Is there a complete gap above band 2 of a tetragonal lattice with space group P4nc?

An atom in the infinite continuum has H = −∇² + V with

V = 2 (cos x cos z + cos y cos z) + 2 sin 2z − 1.5 (sin 2x sin y − sin x sin 2y).

The coordinates are the phases bᵢ·r of the cell's reciprocal basis, so ∇² = ∂x² + ∂y² + 0.75∂z², with energies in units of ħ²b₁²/2m. Reciprocal vectors G = (h, j, l) have integer entries, and |G|² = h² + j² + 0.75l². Bound Δ = min E₃(k) − max E₂(k), over the whole Brillouin zone of the primitive cell.

Bounds are rounded outwards (lower ones down, upper ones up), and squared distances are rounded up. Percentages and bounds on Δ come from the printed numbers, unless marked “before rounding” or “by slope”.

Term by term V ≥ −(2×2 + 2×1 + 1.5×2) = −9, and subdividing the cell proves V ≥ v = −5.2. Treated as separate oscillators (uncertified), the wells give Δ ≈ 1.4.

well at (in units of π) | per primitive cell | V | curvatures κ | quanta √(2κ) | lowest level
(0, 0, 5/6) | 2 | −5.20 | 1.73, 1.73, 7.79 | 1.86, 1.86, 3.95 | −1.37
(0.22, 0.56, 0.78) | 8 | −4.66 | 1.45, 6.83, 8.14 | 1.70, 3.70, 4.03 | 0.06

Symmetry and time reversal leave 1/16 of the zone, a polyhedron with corners Γ = (0, 0, 0), Z = (0, 0, 1/2), X = (1/2, 0, 0), R = (1/2, 0, 1/2), M = (1/2, 1/2, 0) and A = (1/2, 1/2, 1/2), where |k|² ≤ 11/16. Plane waves up to a cutoff give upper bounds. On the rest H(k) ≥ d(G) = (|G| − |k|max)² − 5.2. If every d exceeds −0.4, subtracting Σ V|G⟩⟨G|V/(d + 0.4) over them (Schur) gives a lower matrix, whose levels below −0.4 are lower bounds at every k. Where a coarse search puts the edges, the two matrices give:

G² up to | waves | least d | E₂ at A | E₃ at M
3 | 29 | (√4 − 0.829)² − 5.2 ≈ −3.8 | ≤ −0.88, no lower bound | ≤ 0.01, no lower bound
5.75 | 81 | (√6.75 − 0.829)² − 5.2 ≈ −2.1 | ≤ −1.56, no lower bound | ≤ −0.62, no lower bound
9.75 | 147 | (√10 − 0.829)² − 5.2 ≈ 0.2 | [−2.13, −1.75] | [−1.50, −0.71]
14.75 | 277 | (√15.75 − 0.829)² − 5.2 ≈ 4.7 | [−1.819, −1.801] | [−0.793, −0.773]
20 | 455 | (√20.75 − 0.829)² − 5.2 ≈ 8.7 | [−1.8103, −1.8077] | [−0.7817, −0.7792]

With 455 waves, the symmetry points and corners show that Δ ≤ −0.77 + 1.82 = 1.05:

k | levels for V = 0 | lower bands, roughly | E₂ | E₃
Γ | 0, 3/4 (×2) | −1.9 | [−1.83, −1.82] | [−0.57, −0.56]
Z | 3/16 (×2), 19/16 (×8) | −1.8 | [−1.85, −1.84] | [−0.52, −0.51]
X | 1/4 (×2), 1 (×4) | −1.8 | [−1.83, −1.82] | [−0.74, −0.73]
R | 7/16 (×4) | −1.8 | [−1.83, −1.82] | [−0.74, −0.73]
M | 1/2 (×4) | −1.8 | [−1.82, −1.80] | [−0.79, −0.77]
A | 11/16 (×8) | −1.8 | [−1.82, −1.80] | [−0.72, −0.71]

In between, use that H(k) − |k|² is affine in k. Cut the domain into eight cells and freeze the two lowest states of each centre. Their top Ritz value is at least E₂ and convex in k, so the corners prove E₂ ≤ −1.67:

corners (worst 6 cells) | top Ritz value there
(1/4, 1/4, 1/4), X, R, A | −1.77, −1.71, −1.76, −1.67
(1/4, 1/4, 1/4), X, M, A | −1.77, −1.69, −1.73, −1.68
Γ, X, R, (1/4, 1/4, 1/4) | −1.69, −1.75, −1.70, −1.77
Γ, Z, R, (1/4, 1/4, 1/4) | −1.70, −1.77, −1.69, −1.77
(1/4, 1/4, 0), X, M, (1/4, 1/4, 1/4) | −1.79, −1.74, −1.71, −1.77
(1/4, 1/4, 1/4), (1/4, 1/4, 1/2), R, A | −1.77, −1.80, −1.74, −1.71

For E₃, cut the domain afresh, and in each cell add to the lower matrix a large multiple of the projector on the centre's two lowest states. That has rank two, so the least eigenvalue μ is still at most E₃. For any point c, μ − |k − c|² is concave in k, so its least value at the corners bounds the whole cell. With rounded entries this gives E₃ ≥ −0.89:

corners (worst 6 cells) | μ there | c | squared distance to c | least difference
(1/4, 1/4, 0), X, M, (1/4, 1/4, 1/4) | −0.72, −0.77, −0.86, −0.70 | (0.5, 0.34, 0) | 0.08, 0.12, 0.03, 0.12 | −0.89
(1/4, 1/4, 1/4), Z, R, A | −0.70, −0.63, −0.78, −0.84 | (0.4, 0.31, 0.5) | 0.08, 0.26, 0.11, 0.05 | −0.89
(1/4, 1/4, 1/4), X, M, A | −0.71, −0.75, −0.82, −0.77 | (0.5, 0.32, 0.18) | 0.08, 0.13, 0.06, 0.11 | −0.88
Γ, Z, R, (1/4, 1/4, 1/4) | −0.60, −0.56, −0.84, −0.70 | (0.39, 0, 0.39) | 0.27, 0.17, 0.03, 0.10 | −0.87
Γ, X, R, (1/4, 1/4, 1/4) | −0.66, −0.78, −0.79, −0.72 | (0.37, 0, 0.26) | 0.19, 0.07, 0.07, 0.08 | −0.86
(1/4, 1/4, 1/4), (1/2, 1/4, 1/4), R, A | −0.71, −0.75, −0.75, −0.79 | (0.5, 0.29, 0.5) | 0.12, 0.05, 0.09, 0.05 | −0.84

Conversely, E₂ ≥ −1.8103 at A and E₃ ≤ −0.7792 at M, so Δ ≤ 1.0311. The slack is the distance to that, as a share of its size. Now bisect the worst cell repeatedly, each half keeping its parent's bound if that is better. Here the corner values and distances aren't rounded. For comparison, the last column uses only that √(E + 5.2) has slope at most 1 in k, with at least as many cells.

cells | max E₂ ≤ | min E₃ ≥ | Δ ≥ | slack | time | Δ ≥, by slope
3 + 3 | −1.58 | −0.96 | 0.62 | 40% | 2.6 s | −2.59
8 + 8 | −1.67 | −0.89 | 0.78 | 24% | 9.1 s | −1.75
40 + 40 | −1.767 | −0.790 | 0.977 | 5.2% | 37 s | −0.68
200 + 200 | −1.799 | −0.782 | 1.017 | 1.4% | 200 s | 0.15
800 + 200 | −1.8071 | −0.7817 | 1.0254 | 0.55% | 280 s | 0.51

So 1.0254 ≤ Δ ≤ 1.0311, and the gap is complete. Before rounding, the cutoff's uncertainty in the two levels behind the upper bound makes up 89% of this interval. The cells that could still hold the edges are too spread out to locate them. The oscillator estimate is about 1.4 times the gap.

The same proof at other depths gives:

V scaled by | max E₂ | min E₃ | Δ
0.25 | [0.31, 0.33] | [0.41, 0.42] | [0.08, 0.11]
0.5 | [−0.29, −0.28] | [0.15, 0.16] | [0.43, 0.45]
0.75 | [−1.01, −1.00] | [−0.25, −0.24] | [0.75, 0.77]
1 | [−1.8103, −1.8071] | [−0.7817, −0.7792] | [1.0254, 1.0311]